The 6gσ level of LiH³⁺ at R = 3 bohr

An electron in ℝ³ has H = −½Δ − 3/r_A − 1/r_B in atomic units, with A and B fixed 3 apart. In ξ = (r_A+r_B)/3 and η = (r_B−r_A)/3, 6gσ has axial angular momentum m = 0, one node in ξ and 4 nodes in η. We enclose the 6gσ eigenvalue E.

Bounds are rounded outwards (lower ones down, upper ones up). Gaps and percentages come from the printed numbers, unless stated otherwise.

At R = 0 the level is the 6g state of charge 4, at −2/9. 2sσ, 3pσ, 4dσ, 5fσ and 6gσ never cross, so at large R they end at −9/8 (n = 2 on A), −1/2 (n = 3 on A), −9/32 (n = 4 on A), −9/50 (n = 5 on A) and −1/8 (n = 2 on B) (in a tie B's state is lower, as it feels the larger neighbour), 6gσ with parabolic numbers n₁ = 1, n₂ = 0. The united-atom series −2/9 − (4/6237)R² estimates −0.22799, without proof.

With E = −(2/9)p², 2r_Ar_B(H−E) splits into
X = −∂(ξ²−1)∂ + p²(ξ²−1) − 12ξ on ξ > 1 and Y = −∂(1−η²)∂ + p²(1−η²) − 6η on |η| < 1.
Let α be X's second eigenvalue, and β Y's fifth. Both grow with p, and they cancel at the p of 6gσ. So any p and λ with α ≥ λ ≥ −β prove E ≥ −(2/9)p², and the reverse inequalities prove the reverse.

For a lower bound take p = 1.02 and λ = −20.6, and put ν = 12/2p = 100/17 and x = 2.04(ξ−1). Expand in Laguerre functions, f = e^(−x/2) Σ cₖLₖ(x). X is the diagonal 4.08(k+1/2) − ν(ν−1) − 12, plus D†D with D = x d/dx + x/2 − 83/17. D†D is a sum of squares that link neighbouring k. Dropping the squares that reach k ≥ 5 can only lower X + 20.6. It leaves a diagonal tail ≥ 2.32 and this form, exact in the proof and rounded here:
−18.08c₀² − 14.00c₁² − 9.920c₂² − 5.840c₃² − 1.760c₄² + (4.882c₀ + c₁)² + (3.882c₁ + 2c₂)² + (2.882c₂ + 3c₃)² + (1.882c₃ + 4c₄)².
Gaussian elimination, here and below on the exact form, gives the pivots 5.76 (c₀), −2.07 (c₁), 31.6 (c₂), 4.33 (c₃), 1.16 (c₄). Each negative one counts an eigenvalue under λ, and with one negative pivot, α ≥ −20.6.

On series Σ (2l+1)uₗPₗ(η) of Legendre polynomials, Y − 20.6 has the form Σ [(2l+1)(l²+l−26.6)uₗ² + 6(l+1)(uₗ−uₗ₊₁)² + 1.0404(l+1)(l+2)(uₗ−uₗ₊₂)²/(2l+3)]. Dropping the squares that reach l ≥ 8 leaves a tail ≥ 45.4 and this symmetric 8×8 band matrix:
l | diagonal | to l+1 | to l+2 | pivot
0 | −19.91 | −6 | −0.6936 | −19.9
1 | −54.55 | −12 | −1.248 | −52.7
2 | −70.52 | −18 | −1.784 | −67.9
3 | −56.64 | −24 | −2.312 | −52.0
4 | −0.7790 | −30 | −2.837 | 9.92
5 | 109.1 | −36 | −3.361 | 24.7
6 | 281.0 | −42 | – | 201
7 | 486.4 | – | – | 474
With 4 negative pivots, β ≥ 20.6 and E ≥ −(2/9)(1.02)² ≥ −0.2312.

For an upper bound keep every square, but set the coefficients with k ≥ 5 or l ≥ 8 to zero, which can only raise α and β. At p = 1.01, λ = −20.8 and ν = 600/101, X + 20.8 gives
−18.53c₀² − 14.49c₁² − 10.45c₂² − 6.410c₃² − 2.370c₄² + (4.941c₀ + c₁)² + (3.941c₁ + 2c₂)² + (2.941c₂ + 3c₃)² + (1.941c₃ + 4c₄)² + (0.9406c₄)²,
with pivots 5.88 (c₀), −2.11 (c₁), 31.6 (c₂), 3.89 (c₃), −0.967 (c₄), so α < −20.8. Y − 20.8 gives Σ [(2l+1)(l²+l−26.8)uₗ² + 6(l+1)(uₗ−uₗ₊₁)² + 1.0201(l+1)(l+2)(uₗ−uₗ₊₂)²/(2l+3)]:
l | diagonal | to l+1 | to l+2 | pivot
0 | −20.12 | −6 | −0.6801 | −20.1
1 | −55.18 | −12 | −1.224 | −53.4
2 | −71.57 | −18 | −1.749 | −68.9
3 | −58.11 | −24 | −2.267 | −53.5
4 | −2.669 | −30 | −2.782 | 7.74
5 | 106.8 | −36 | −3.296 | −1.85
6 | 282.2 | −42 | – | 1447
7 | 535.6 | – | – | 540
With 5 negative pivots, β < 20.8 and E < −0.2266.

Keeping N Laguerre and L Legendre terms, and tuning p, gives these bounds on E. The spreads are the distances between the two bounds on α, and on β, at the true p.
N | L | α spread | β spread | lower | upper | gap/(−E) | time
0 | 0 | – | – | −0.529 | none | – | 6 ms
3 | 6 | 11 | 0.6 | −0.274 | −0.142 | 58% | 8 ms
4 | 6 | 3 | 0.6 | −0.244 | −0.212 | 14% | 9 ms
5 | 8 | 0.07 | 0.0009 | −0.22880 | −0.22807 | 0.32% | 7 ms
6 | 8 | 2×10⁻⁵ | 0.0009 | −0.2287421 | −0.2287334 | 0.0038% | 8 ms
6 | 10 | 2×10⁻⁵ | 1×10⁻⁷ | −0.22873383 | −0.22873363 | 8.7×10⁻⁵% | 7 ms
8 | 10 | 3×10⁻⁸ | 1×10⁻⁷ | −0.2287337969 | −0.2287337955 | 6.1×10⁻⁷% | 7 ms
The first row, with no squares, solves 6p + 6/p − 36/p² = −2. With long cuts but one whole group of squares omitted, the bound is −0.373 without D†D (63% too low), −0.315 without 6(1−η) (38% too low) and −0.2337 without p²(1−η²) (2.2% too low). The estimate −0.22799 was 0.33% too high.

Uncertified, the eigenfunctions of X and Y for 6gσ have ⟨ξ⟩ = 4.270, ⟨ξ²⟩ = 24.40, ⟨η⟩ = −0.078 and ⟨η²⟩ = 0.508. So ⟨1/r_A⟩ = (2/3)(4.270 − 0.078)/(24.40 − 0.508) = 0.117, ⟨1/r_B⟩ = (2/3)(4.270 + 0.078)/(24.40 − 0.508) = 0.121. Their unrounded values give ⟨−½Δ⟩ = 0.244 and, by the virial theorem, dE/dR = −0.0050.

Changing the number of ξ nodes from 1, cuts that reach a gap of 0.01% before rounding give:
level | ξ, η nodes | p | N | L | E
5gσ | 0, 4 | 1.2 | 5 | 8 | [−0.33115, −0.33112]
6gσ | 1, 4 | 1.0 | 6 | 8 | [−0.22875, −0.22873]
7gσ | 2, 4 | 0.87 | 9 | 8 | [−0.16740, −0.16739]
8gσ | 3, 4 | 0.76 | 15 | 8 | [−0.12778, −0.12777]
9gσ | 4, 4 | 0.67 | 23 | 8 | [−0.10073, −0.10071]
Written as −16/(2(n−δ)²), their midpoints have the quantum defects δ ≈ 0.085, 0.086, 0.087, 0.087 and 0.088.